Error bounds on the N2–C3 spin correlation in 1,2,5-thiadiazole

1,2,5-Thiadiazole, C₂H₂N₂S, is the planar ring S–N–CH–CH–N, numbered 1 to 5 in that order. The ring atoms lie on a circle in the yz plane, with z pointing from its centre to S1 and numbers increasing from +z towards +y, and outside bonds are radial. Its bonds, and their symmetric copies, are S1–N2 = 1.66, N2–C3 = 1.31, C3–C4 = 1.44 and C–H = 1.09 Å. Ĥ is the Coulomb Hamiltonian of 6 π electrons (38 more are frozen) in 5 orbitals: π₁² π₂² π₃² of Hartree–Fock (RHF) in cc-pVDZ, and the 2 virtual π combinations closest to the STO-3G space. Its rounded integrals define a finite-basis problem, not the continuum one. Energies are in mEh, with totals counted from E(RHF) = −583.302 Eh. The Fock levels are π₁ −596 (26% on S1), π₂ −428 (38% each on N2 and N5), π₃ −369 (59% on S1), π₄ 160 (29% each on N2 and N5) and π₅ 312 (38% each on C3 and C4). Percentages are uncertified weights of orbitals on atoms and, below, of vectors in excitations i → a of the RHF determinant (only the largest are listed).

ψ is the lowest of 28 ¹A₁ states (in C₂v), and A is the N2–C3 spin correlation, the scalar product of the π spins on the two atoms, averaged over its C₂v images. Operators are projected on these states. Atomic orbitals are the valence STO-3G functions, projected on the active orbitals and Löwdin-orthogonalized. Enclose ⟨A⟩ in ψ from the means E, a and standard deviations σ, Δ of Ĥ, A in trial states φ: the normalized Møller–Plesset wavefunctions through a given order. A sharp floor under the second level may be used. Bounds are rounded outwards. Widths are taken from the printed bounds; other table entries, intermediate steps and diagnostics use unrounded values.

As an exception, ratios quoted in the text come from the printed numbers. Bounds on sin θ and the margin after ± are rounded up, and the worst-case cos θ down.

On the ¹A₁ states, verified factorizations give A₋ = −0.75 ≤ A ≤ A₊ = 0.25. The determinant's Δ² = 0.271² is 27% π₁ π₂ → π₄ π₅, 17% π₂ → π₅ and 14% π₂ π₃ → π₄ π₅, and its σ² = 210² is 24% π₁ π₂ → π₄ π₅, 22% π₂² → π₄² and 13% π₂ π₃ → π₄ π₅. The second ¹A₁ level (67% π₃ → π₄), rounded down, is β = 227. A verified Cholesky factorization of Ĥ − β plus a rank-one term proves that only ψ lies below it (this step needs the whole matrix, and is not timed below).

Write ψ = φ cos θ + χ sin θ, with χ ⊥ φ. Any admixture of levels above β adds to the spread of φ's energy, so (Temple, Eckart) tan θ ≤ σ/(β − E), which for order 1 is 90.69/(227 + 44.6): at worst, sin θ = 0.317 and cos θ = 0.9484. If B ⪰ 0 has mean b in φ, Cauchy–Schwarz gives ⟨B⟩ ≥ ⟨ψ|B|φ⟩²/b ≥ (b cos θ − Δ sin θ)²/b for a positive bracket (Weinhold). Here a = −0.314 and Δ = 0.2884. For B = A + 0.75 the bracket is 0.436×0.9484 − 0.2884×0.317 = 0.322, so ⟨A⟩ ≥ −0.75 + 0.322²/0.436 ≈ −0.52. For B = 0.25 − A the bracket is 0.564×0.9484 − 0.2884×0.317 = 0.443, so ⟨A⟩ ≤ 0.25 − 0.443²/0.564 ≈ −0.09. Without Δ, the bound a ± (A₊ − A₋) sin θ = −0.314 ± 0.317 is 1.5 times as wide.

The same steps for each trial state, with the milliseconds taken to find it, give:
φ | dimension | ms | E | σ | a | Δ | sin θ ≤ | lower | upper
RHF | 1 | <0.1 | 0.0 | 210 | −0.258 | 0.271 | 0.679 | −0.69 | 0.18
order 1 | 16 | <0.1 | −44.6 | 90.7 | −0.314 | 0.288 | 0.317 | −0.52 | −0.09
order 2 | 28 | <0.1 | −53.1 | 45.2 | −0.342 | 0.295 | 0.160 | −0.44 | −0.23
order 3 | 28 | <0.1 | −55.2 | 23.8 | −0.357 | 0.299 | 0.0840 | −0.41 | −0.30
order 4 | 28 | 0.1 | −55.8 | 12.6 | −0.364 | 0.301 | 0.0444 | −0.392 | −0.336
order 6 | 28 | 0.1 | −56.0 | 3.30 | −0.370 | 0.303 | 0.0117 | −0.378 | −0.362
order 8 | 28 | 0.2 | −56.0 | 0.765 | −0.3711 | 0.303 | 0.00271 | −0.3728 | −0.3694

The RHF value, −0.25759, is first excluded by order 3, and order 8 proves that correlation in this space lowers ⟨A⟩ by 0.1118 to 0.1153. ⟨A⟩ is negative, as order 1 is the first to prove. Since separable states of two orbitals cannot go below −1/4, these two are entangled. The width at order 8 is 3.0% of 0.113, the distance from RHF's −0.258 to the uncertified true −0.371.

Diagonalization (uncertified) gives E₀ = −55.97 and ⟨A⟩ = −0.37114, and locates the slack. For some of the trial states, the table compares the bound on sin θ that an exact E₀ would allow with the true value, and then shows what the error χ is made of and how much it changes ⟨A⟩:
φ | E − E₀ | Eckart's √((E − E₀)/(β − E₀)) | true sin θ | χ | unsigned cosine of χ and (A − a)φ | linear term, sin 2θ ⟨χ, Aφ⟩ | ⟨A⟩ − a
order 1 | 11 | 0.21 | 0.13 | 87% doubles | 0.76 | −0.056 | −0.057
order 2 | 2.8 | 0.11 | 0.067 | 75% doubles | 0.73 | −0.029 | −0.029
order 3 | 0.76 | 0.052 | 0.036 | 64% doubles | 0.68 | −0.014 | −0.014
order 4 | 0.21 | 0.027 | 0.019 | 57% doubles | 0.61 | −0.0069 | −0.0068
order 6 | 0.013 | 0.0068 | 0.0047 | 51% doubles | 0.42 | −0.0012 | −0.0012

At order 2, the bound on sin θ is 2.4 times the truth: it allows for an error only 283 above E₀, while the root-mean-square excitation is 675.

With order 8's sin θ ≤ 0.00271, the same quantity at some other places (* averaged over equivalent places) is bounded too:
place | range | RHF | a | Δ | lower | upper
S1–N2* | [−0.5, 0.125] | −0.0637 | −0.0632 | 0.157 | −0.0641 | −0.0623
C3–C4 | [−0.75, 0.25] | −0.0868 | −0.1264 | 0.362 | −0.1284 | −0.1244
S1–C3* | [−0.5, 0.125] | −0.0299 | −0.0296 | 0.124 | −0.0303 | −0.0289
N2–C4* | [−0.75, 0.25] | −0.0004 | 0.0433 | 0.209 | 0.0421 | 0.0444
N2–N5 | [−0.75, 0.25] | −0.0421 | −0.0916 | 0.341 | −0.0935 | −0.0897

This proves the order N2–C3 < C3–C4 < N2–N5 < S1–N2 < S1–C3 < N2–C4, whereas RHF puts N2–N5 above S1–N2.